Pairing of 19 active spin-½ fermions in an evenly spaced ladder of 4-fold levels: quasi-spin bounds

The model keeps six levels at ε = 0, 1, 2, 3, 4, 5 (in model units), with room for 2, 2, 2, 2, 2, 2 time-reversed pairs. Of the 19 spin-½ fermions, one in level 4 stays unpaired (seniority 1), and its fixed energy 3 is left out. With p_j pairs in level j, and S₊ = Σ S_j₊ creating a pair in any state,
H = 2 p₂ + 4 p₃ + 6 p₄ + 8 p₅ + 10 p₆ − G S₊S₋, G = 0.25.
Bound the lowest energy E in this sector.

Bounds are rounded outwards (lower ones down, upper ones up), and the terms that go into them to the safe side. Gaps come from the printed numbers, unless stated otherwise.

Blocking leaves Ω = 2, 2, 2, 1, 2, 2 places for 9 pairs. The levels are quasi-spins 1, 1, 1, 1/2, 1, 1, with S_j₊S_j₋ = p_j(Ω_j − p_j + 1). The Fermi sea p = (2, 2, 2, 1, 2, 0) gives E ≤ 34 − 0.25·(2·1 + 2·1 + 2·1 + 1·1 + 2·1) = 31.75. The total quasi-spin is ≤ 11/2, so its Casimir gives S₊S₋ ≤ 9·3 = 27 and E ≥ 34 − 0.25·27 = 27.25. The state φ that attains 27 fills each level to 9/11, and has energy (9/11)·54 − 6.75 ≤ 37.432.

Schur complement. The state φ draws 9 of 11 places without replacement, so its energy variance is (9·2/10)·[404/11 − (54/11)²] ≤ 22.7306. Orthogonal to φ the quasi-spin is ≤ 9/2, so S₊S₋ ≤ 8·2 and H ≥ 34 − 0.25·16 = 30. With φ's energy rounded down, the lower root of (37.4318 − E)(30 − E) = 22.7306 gives E ≥ 27.671.

Hole pairs as bosons. The full levels have Σ 2ε_jΩ_j = 54, and S₊S₋ = S₋S₊ + 7. Since Ω_j − p_j ≥ S_j₋S_j₊/Ω_j, Cauchy–Schwarz shows that each of the 2 missing pairs takes away at most z, for any z > 10 with G Σ Ω_j/(z − 2ε_j) ≤ 1. At z = 10.8385 that sum is 0.25·(2/10.8385 + 2/8.8385 + 2/6.8385 + 1/4.8385 + 2/2.8385 + 2/0.8385) < 1, so E ≥ 54 − 1.75 − 2·10.8385 ≥ 30.573.

Barta. No off-diagonal element of H is positive, so E is at least the least local energy Hψ/ψ of any ψ > 0. With the amplitude Π x_j^p_j on each placement of the 9 pairs, Hψ/ψ = Σ 2ε_j p_j − G[9 + (Σ p_j/x_j)(Σ (Ω_j − p_j) x_j)]. For x = 1, 0.815, 0.631, 0.449, 0.262, 0.0773, the five lowest of the 20 fillings p and the highest are
(2, 2, 2, 1, 0, 2): 38 − 0.25·(9 + 35.724·0.524) ≥ 31.070
(2, 2, 0, 1, 2, 2): 46 − 0.25·(9 + 40.188·1.262) ≥ 31.070
(0, 2, 2, 1, 2, 2): 54 − 0.25·(9 + 41.3576·2) ≥ 31.071
(2, 2, 1, 0, 2, 2): 44 − 0.25·(9 + 39.5456·1.08) ≥ 31.072
(2, 2, 2, 1, 2, 0): 34 − 0.25·(9 + 17.4844·0.1546) ≥ 31.074
(1, 2, 2, 1, 2, 1): 44 − 0.25·(9 + 29.421·1.0773) ≥ 33.826
So E ≥ 31.070.

Cauchy–Schwarz. Here the hole ordering S₊S₋ = S₋S₊ + 7 does better. With weights w = 0.05, 0.0625, 0.0833, 0.0625, 0.25, 0.4917 of sum 1, S₋S₊ ≤ Σ S_j₋S_j₊/w_j, so H ≥ Σ f_j(p_j) − 1.75 with convex f_j:
f₁ = −(0.25/0.05)(p + 1)(2 − p), increments 0, 10.000
f₂ = 2 p − (0.25/0.0625)(p + 1)(2 − p), increments 2.000, 10.000
f₃ = 4 p − (0.25/0.0833)(p + 1)(2 − p), increments 4.000, 10.002
f₄ = 6 p − (0.25/0.0625)(p + 1)(1 − p), increments 10.000
f₅ = 8 p − (0.25/0.25)(p + 1)(2 − p), increments 8.000, 10.000
f₆ = 10 p − (0.25/0.4917)(p + 1)(2 − p), increments 10.000, 11.017
The 9 smallest increments end at 10.000 (next: 10.002) and give p = (2, 2, 1, 1, 2, 1), so E ≥ 0 + 4 − 2.0025 + 6 + 16 + 8.9831 − 1.75 ≥ 31.230.

The projected BCS state (S₁₊ + 0.8 S₂₊ + 0.61 S₃₊ + 0.41 S₄₊ + 0.22 S₅₊ + 0.049 S₆₊)⁹|blocked⟩/9! has a squared norm of about 2.87×10⁻⁵, the t⁹ coefficient of (1 + t)² (1 + 0.64 t)² (1 + 0.3721 t)² (1 + 0.1681 t) (1 + 0.0484 t)² (1 + 0.002401 t)². It has ⟨p⟩ ≈ 1.99, 1.99, 1.98, 0.976, 1.84, 0.227 and, from unrounded values, Σ 2ε_j⟨p_j⟩ ≤ 34.72544 and ⟨S₊S₋⟩ ≥ 13.72175, so E ≤ 34.72544 − 0.25·13.72175 ≤ 31.2951. Barta's least and greatest local energies Hψ/ψ for a converged ψ > 0 (20 components, 20 ms) give 31.2885 ≤ E ≤ 31.2886, with ⟨p⟩ ≈ 1.99, 1.99, 1.98, 0.976, 1.84, 0.229. That upper bound is a gain of 0.4614 on the sea, of which this projected state misses 1.4%.

The column G = 0.25 gives the gap from each lower bound above to 31.2886, as a share of that gain. The other two use their own gains, and retuned, unrounded bounds.
method | G = 0.0625 | G = 0.25 | G = 1 | time
Casimir | 6092% | 875% | 83% | <1 ms
Schur | 13211% | 784% | 24% | <1 ms
bosons | 6.0% | 155% | 22% | 0.2 s
Barta | 90% | 47% | 2.2% | 60 ms
Cauchy–Schwarz | 0.17% | 13% | 22% | 80 ms